Temple and Schur bounds for Mn₃ as a triangle

All 3 sites are Mn²⁺ (s = 5/2). H = Σ J Sᵢ·Sⱼ over 3 bonds (model values, cm⁻¹):
J = 6 on 1–3
J = 5 on 2–3
J = 1 on 1–2
Bound E(S), the lowest energy of total spin S, and find the ground state's spin.

Bounds are rounded outwards (lower ones down, upper ones up), and the squared elements w and the terms of Schur's sum are rounded up. Errors and differences come from the printed numbers.

With S(…) summing spins, H is H₀ = S₁·S₂ + 5 S(1,2)·S₃ plus V = S₁·S₃. If S(1,2) has spin a, H₀ has Kambe's levels ε = −2 a(a+1) + 2.5 S(S+1) − 30.625. Also S₁·S₃ ≥ −(5/2)×(5/2 + 1) = −8.75.

By Weyl, a sector's nth level is at least its nth ε − 8.75; ρ is this bound for n = 2. Its first Kambe state has ⟨H⟩ = η ≥ E, where each bond of V adds J × projection factors × the dot product of the groups it joins. V's squared elements w to other states follow from 6j symbols, and only nonzero ones are listed. Temple gives E ≥ η − Σw/(ρ − η) if η < ρ. The Schur complement gives E ≥ L if L < ρ and Σ w/(ε − 8.75 − L) ≤ η − L.

S = 5/2, 6 multiplets: a = 5 at ε = −68.75, 4 at −48.75, 3 at −32.75, 2 at −20.75, …
  η = −68.75 + 1×(1/2)×(−15) = −76.25, and ρ = −57.5.
  To a = 4 at −48.75: w < 1.91
  Temple: E ≥ −76.25 − 1.91/18.75 ≥ −76.3519.
  Schur: L = −76.3514 works, as 1.91/18.8514 ≤ 0.10132 ≤ 0.1014.

S = 3/2, 4 multiplets: a = 4 at ε = −61.25, 3 at −45.25, 2 at −33.25, 1 at −25.25.
  η = −61.25 + 1×(1/2)×(−25/2) = −67.5, and ρ = −54.
  To a = 3 at −45.25: w < 2.6786
  Temple: E ≥ −67.5 − 2.6786/13.5 ≥ −67.6985.
  Schur: L = −67.6956 works, as 2.6786/13.6956 ≤ 0.195582 ≤ 0.1956.

Diagonalization certifies −76.335150 ≤ E(5/2) ≤ −76.335149. Errors from that upper end, relative to η − E ≈ −76.25 + 76.335149 = 0.085149, with Schur and Ritz keeping the lowest Kambe states exactly:
  Weyl: ≥ −77.5 (1368%)
  Temple: ≥ −76.3519 (20%)
  1 state: ≥ −76.3514 (19%), ≤ −76.25 (100%)
  2 states: ≥ −76.335245 (0.11%), ≤ −76.33455 (0.70%)
  3 states: ≥ −76.335151 (<0.01%), ≤ −76.335146 (<0.01%)
Second-order perturbation theory, −76.25 − 1.91/20 ≈ −76.3455, is too low by 12% of η − E.

For other spins Weyl gives E(1/2) ≥ −61.5 from a = 3, E(7/2) ≥ −60 from a = 5, E(9/2) ≥ −37.5 from a = 5, and no less for the rest. So S = 5/2 is lowest, by between −67.6956 + 76.335149 = 8.639549 and −67.5 + 76.33515 = 8.83515 cm⁻¹.